21 spin-polarized electrons in a two-dimensional parabolic dot

N = 21 spin-polarized electrons have H = Σ½(pᵢ² + rᵢ²) + ΣV(rᵢⱼ) on ℝ², in oscillator units, with V = 0.25/r for each of 210 pair distances r. The ratio of the oscillator length to the effective Bohr radius is thus 0.25. E is the ground-state energy.

Bounds are rounded outwards (lower ones down, upper ones up), and the constants in the Onsager bound in the safe direction. Gaps come from the printed numbers.

Filling shells gives 1 × 1 + 2 × 2 + 3 × 3 + 4 × 4 + 5 × 5 + 6 × 6 = 91 for V = 0, of which 90 is internal. Keeping fractions x of the internal kinetic energy and y of the trap leaves 90√(xy).

Tangent: convexity in r² gives 1/r ≥ 3/(2 × 3.15) − r²/(2 × 3.15³). Over 210 pairs that uses 21 × 0.25/3.15³ = 0.16797 of the trap, so E ≥ 1 + 90√0.83203 + 78.75/3.15, at least 108.09.

Pairs: give them 0.01 of the kinetic energy and 0.18 of the trap, as 0.02p²/21 + 0.18r²/42 + 0.25/r each. Its levels are certified to be at least 0.1254 in odd states. So E ≥ 1 + 90√(0.99 × 0.82) + 210 × 0.1254 ≥ 108.42. Giving them everything, as Hall and Post do, yields 70.21.

Onsager: centre a countercharge 21 on the centre of mass, ρ = 0, with surface density ∝ √(4.05² − ρ²). In the plane its potential is at least 15.75π(1 − ρ²/32.805)/4.05, and its self-energy is 132.3π/4.05. Spreading each electron on a sphere of radius 4.05/√63 costs at most √63/4.05. As field energy is positive, ΣV + 0.18622 × ½Σρᵢ² ≥ 0.25 × (153.938 − 41.157) up to rounding, so E ≥ 1 + 90√0.81378 + 28.195, at least 110.38.

From above, take the closed-shell determinant at internal frequency Ω. By relative quanta q, with 1/r in units of √(πΩ/2):
q | pairs | ⟨1/r⟩ | product
1 | 8337/128 | 1/2 | 32.566
3 | 2121/32 | 3/8 | 24.855
5 | 3003/64 | 5/16 | 14.663
7 | 777/32 | 35/128 | 6.639
9 | 945/128 | 63/256 | 1.817
The sum is 80.540, so the energy is 1 + 45(Ω + 1/Ω) + 25.235√Ω, and Ω = 0.88 gives E ≤ 115.41.

Relative to the shift 115.41 − 91, the gaps are 30% for the tangent, 29% for pairs and 21% for Onsager, so 110.38 ≤ E ≤ 115.41.

For other N:
N | free | tangent point | tangent bound | radius | Onsager | Ω | upper
10 | 30 | 2.65 | 34.34 | 3.55 | 34.12 | 0.91 | 35.94
20 | 85 | 3.1 | 100.61 | 4 | 102.53 | 0.88 | 107.26
22 | 98 | 3.2 | 116.55 | 4.05 | 119.23 | 0.88 | 124.60
42 | 258 | 3.75 | 317.09 | 4.65 | 332.88 | 0.85 | 345.46